Three proposed lower bounds for BH⁵⁺ at R = 0.12

In atomic units and in the continuum, h = −∇²/2 − 5/r₁ − 1/r₂, with the centres fixed 0.12 apart. E is its lowest level.
Test these claims.
(a) By Teller's theorem the total energy, with the repulsion 5/0.12, is at least that of the separated parts, so E ≥ −25/2 − 5/0.12.
(b) Each centre binds the electron by at most its own 1s energy, so E ≥ −25/2 − 1/2.
(c) The 1s orbital of the first centre is that atom's exact ground state, so perturbing it to first order gives E ≥ −25/2 − 1·(1 − 1.6·e^(−1.2))/0.12.

Final and intermediate bounds are rounded outwards (lower ones down, upper ones up) unless marked otherwise, with their coefficients and those of P rounded in the safe direction. The gap comes from the printed bounds.

1. A bound that holds. Put ξ = (r₁ + r₂)/0.12, η = (r₂ − r₁)/0.12, x = (1 − η)/2 and ψ = (ξ + c)^σ·e^(βη − pξ)P(x), with σ = 0.72/(2p) − 1. Then hψ/ψ + 2p²/0.12² = (GP/P − f)/(2r₁r₂), where y = 1/(ξ + c),
f = σ[2pc + σ + 1 − 2(p(c² − 1) + cσ)y + (σ − 1)(c² − 1)y²] and GP = x(1 − x)(4(p² − β²)P + 4βP′ − P″) + (1 − 2x)((2β − 0.48)P − P′).
By Barta's inequality, P > 0 and GP ≥ P·max f prove that h is at least −2p²/R², with R the distance between the centres. P comes from the power series, and a polynomial is nonnegative on [0, 1] if its coefficients' running sums are.
At p = 0.352, σ = 0.72/0.704 − 1 ≈ 0.022727, and c = 1 gives f ≤ 0.0393 − 0.0010y ≤ 0.0393 for 0 < y ≤ 1/2.
With β = 0.175, P = 1 − 0.17x + 0.05x² has GP − 0.0393P = 0.0007 + 0.002897x − 0.00021072x² + 0.02508552x³ − 0.0186558x⁴, with running sums 0.0007, 0.003597, 0.00338628, 0.0284718, 0.009816.
So E ≥ −2·0.352²/0.12² = −3872/225 ≥ −17.209.

2. A trial state. Take e^(−0.35ξ)Y with Y = 1 + 0.25η + 0.04η². The volume element is (ξ² − η²)dξ dη. So for charges Z₁ and Z₂ and a decay rate w in ξ, ⟨h⟩ = 2⟨w²(ξ² − 1) + (1 − η²)Y′²/Y² − R(Z₁ + Z₂)ξ − R(Z₁ − Z₂)η⟩/(R²⟨ξ² − η²⟩), with separate averages over ξ and η. The weight e^(−0.7ξ) on ξ > 1 gives ⟨ξ⟩ = 17/7 and ⟨ξ²⟩ = 389/49. Also
Y² = 1 + 0.5η + 0.1425η² + 0.02η³ + 0.0016η⁴ and (1 − η²)Y′² = 0.0625 + 0.04η − 0.0561η² − 0.04η³ − 0.0064η⁴.
The weight Y² has mean 1.04782 on |η| < 1, and gives ⟨η⟩ ≈ 0.162878, ⟨η²⟩ ≈ 0.345538 and ⟨(1 − η²)Y′²/Y²⟩ = 2126/52391. So
⟨h⟩ ≈ 2(0.35²·6.93878 + 0.0405795 − 0.72·2.42857 − 0.48·0.162878)/(0.12²(7.93878 − 0.345538)), and ⟨h⟩ ≤ −17.123.

3. The claims.
(a) comes to −54.166 (rounded up). That's true, as E ≥ −17.209, but the argument fails. Teller's theorem is about the Thomas–Fermi functional, not the Schrödinger equation.
(b) comes to −13, and is false: the trial state lies at least 4.123 below it. Each 1s energy uses the whole kinetic energy, and h has it only once.
(c) comes to −16.818 (rounded down), and is false: the trial state lies at least 0.305 below it. E is concave in the second charge, so its tangent is an upper bound.

Result: −17.209 ≤ E ≤ −17.123. The gap is 0.50% of the trial state's total binding, 17.123.